Josephson array at offset charge 1/3 on the honeycomb lattice: moment bootstrap

On the infinite honeycomb lattice, each site has a phase θ and an integer charge n = −i∂/∂θ. A site has 3 neighbours. With ν = n − 1/3 and θ_ij = θ_i − θ_j,
H = ½ Σ ν_i² − (1/3) Σ_⟨ij⟩ cos θ_ij.
Bound the ground-state energy per site, e.

Bounds and proved ranges are rounded outwards (lower ends down, upper ends up). Gaps come from the rounded bounds.

A first lower bound is an uncertainty relation. Let C + iS = (1/3) Σ_j exp i(θ − θ_j) around a site, so that C² + S² ≤ 1. For A = ν − i(0.6)S, A†A ≥ 0 reads ν² ≥ 0.6C − 0.36S². A site's energy is at least ½ν² − ½C ≥ 0.18C² − 0.2C − 0.18, so e ≥ −53/225. Using instead ν² ≥ 1/9 and C ≤ 1 gives −4/9.

Trial states give the upper bounds −0.0667 from a mean-field product with ⟨n⟩ = 0.32 and |⟨exp iθ⟩| = 0.69; −0.0756 from a product of clusters of 4 sites.

The bootstrap works with the moments of a large periodic lattice's ground state, which stays a ground state when averaged over the space group, complex conjugation and the global phase. Let 1 be a neighbour of site 0, with a prime for another such neighbour, and average over the choices. Products are Weyl-ordered. Then
e = ½⟨ν²⟩ − ½⟨cos(θ₀ − θ₁)⟩.
Minimizing this under constraints that the ground state obeys gives a lower bound. For any operators O, the matrix ⟨O†O′⟩ is positive (positivity), and ⟨[H, O]⟩ = 0 (stationarity). As no O can lower the energy, the matrix G(O, O′) = ½⟨O†[H, O′] + O′†[H, O]⟩ is positive too (stability). For example,
⟨[H, ν₀ exp i(θ₀ − θ₁)]⟩ = −1/6 − (1/3)⟨cos(θ₁ − θ₁′)⟩ − ⟨ν₀ν₁ cos(θ₀ − θ₁)⟩ + ⟨ν₀² cos(θ₀ − θ₁)⟩ + (1/6)⟨cos(2θ₀ − 2θ₁)⟩ + (1/3)⟨cos(2θ₀ − θ₁ − θ₁′)⟩ = 0
G(exp(iθ), exp(iθ)) = 1/2 + ⟨ν⟩
G(exp(−iθ), exp(−iθ)) = 1/2 − ⟨ν⟩
G(exp i(θ₀ − θ₁), exp i(θ₀ − θ₁)) = 1

The first rung is positivity for the operators 1, ν₀, and ν_j and exp ±iθ_0j for the 3 neighbours j of site 0. Later rungs add stationarity and stability, which grow with the moments in use, and these groups of operators (not counting any that the first rung has):
phases (19 operators): exp iθ within three steps
far (51 operators): ν and exp iθ_ij on bonds with an end within two steps
two-step (18 operators): exp iθ_ik for two-step paths ijk that contain site 0
doubles (36 operators): exp 2iθ_ij on bonds with an end within one step, and exp ±i(θ_ji + θ_jk) for paths ijk that contain site 0
kicks (112 operators): exp iθ_i times 1, ν_i, ν_j or exp iθ_ij, and adjoints, on the same bonds
currents (36 operators): ν_i exp ±iθ_ij there
integers: ⟨O†N(N − 1)O′⟩ is positive for phase factors O, as N = n₀ or n₀ + n_j is a whole number
Each dual certificate is checked in interval arithmetic. Its residual is controlled by a priori bounds from ⟨ν²⟩ ≤ 1.2, which holds because e is at most the energy of n = 0.

Each row keeps the earlier constraints. Where there was a choice, the first column shows the gap that each candidate would leave, and the best was taken. Gaps to −0.0756 are relative to the best trial state's gain over the state n = 0, which is 1/18 + 0.0756 ≈ 0.1312.
gap if added | added | moments | largest matrix | e ≥ | gap | seconds (other candidates excluded)
– | first rung | 10 | 11 | −0.1950 | 91% | 0.01
phases 91%, far 79%, two-step 74%, doubles 62%, kicks 45%, currents 49%, integers 90%, stationarity 91%, stability 91% | kicks | 134 | 56 | −0.1350 | 45% | 0.1
phases 45%, far 45%, two-step 45%, doubles 45%, currents 45%, integers 38%, stationarity 45%, stability 45% | integers | 196 | 56 | −0.1255 | 38% | 0.1
phases 38%, far 38%, two-step 38%, doubles 38%, currents 33%, stationarity 37%, stability 38% | currents | 239 | 56 | −0.1183 | 33% | 0.2
phases 33%, far 32%, two-step 30%, doubles 31%, stationarity 32%, stability 33% | two-step | 417 | 65 | −0.1151 | 30% | 0.3
phases 30%, far 29%, doubles 28%, stationarity 29%, stability 30% | doubles | 534 | 101 | −0.1126 | 28% | 0.6
phases 28%, far 27%, stationarity 27%, stability 28% | far | 909 | 152 | −0.1109 | 27% | 2
phases 27%, stationarity 26%, stability 27% | stationarity | 909 | 152 | −0.1092 | 26% | 2
phases 26%, stability 26% | phases | 933 | 152 | −0.1092 | 26% | 2
– | stability | 1267 | 152 | −0.1092 | 26% | 4
The last rung has 50 stationarity equations. Its gap is 34% without integers, 33% without currents, 28% without two-step, 27% without far, 27% without doubles, 27% without stationarity and still 26% without any one of kicks, phases or stability.

Some optimal moments of the first and last rungs follow. They are uncertified, and quantities at an optimum use their unrounded values. Extremizing a moment on the last rung, with the energy held below the best trial state's, proves a range for it. A dash marks a first-rung moment that isn't in e.
moment | first rung | last rung | proved range
⟨ν⟩ | – | −0.04 | −0.23 to 0.19
⟨ν²⟩ | 0.19 | 0.32 | 0.23 to 0.46
⟨cos(θ₀ − θ₁)⟩ | 0.58 | 0.54 | 0.38 to 0.61
⟨ν₀ν₁⟩ | – | −0.07 | −0.18 to 0.03
⟨cos(2θ₀ − 2θ₁)⟩ | – | 0.07 | −0.02 to 0.14
The mean charge ⟨n⟩ = ⟨ν⟩ + 1/3 is strictly between 0 and 1, which excludes a Mott insulator of integer filling. In all, −0.1092 ≤ e ≤ −0.0756. Fitted to the last rung's moments, the operator A ≈ ν₀ + 0.037 − 0.38i Σ_j sin θ_0j + 0.069i Σ_j sin 2θ_0j has ⟨A†A⟩ = 0.027 before rounding, against 0.32 for its first term alone, so its square is a nearly tight constraint.

With kicks, integers, currents, two-step and doubles added, at other Josephson couplings:
factor | e ≥ | trial state's e | ⟨ν⟩
1/4 | 0.0492 | 0.0505 | −0.335 to −0.247
1/2 | 0.009 | 0.031 | −0.34 to 0.14
2 | −0.420 | −0.352 | −0.37 to 0.37
4 | −1.143 | −1.078 | −0.36 to 0.36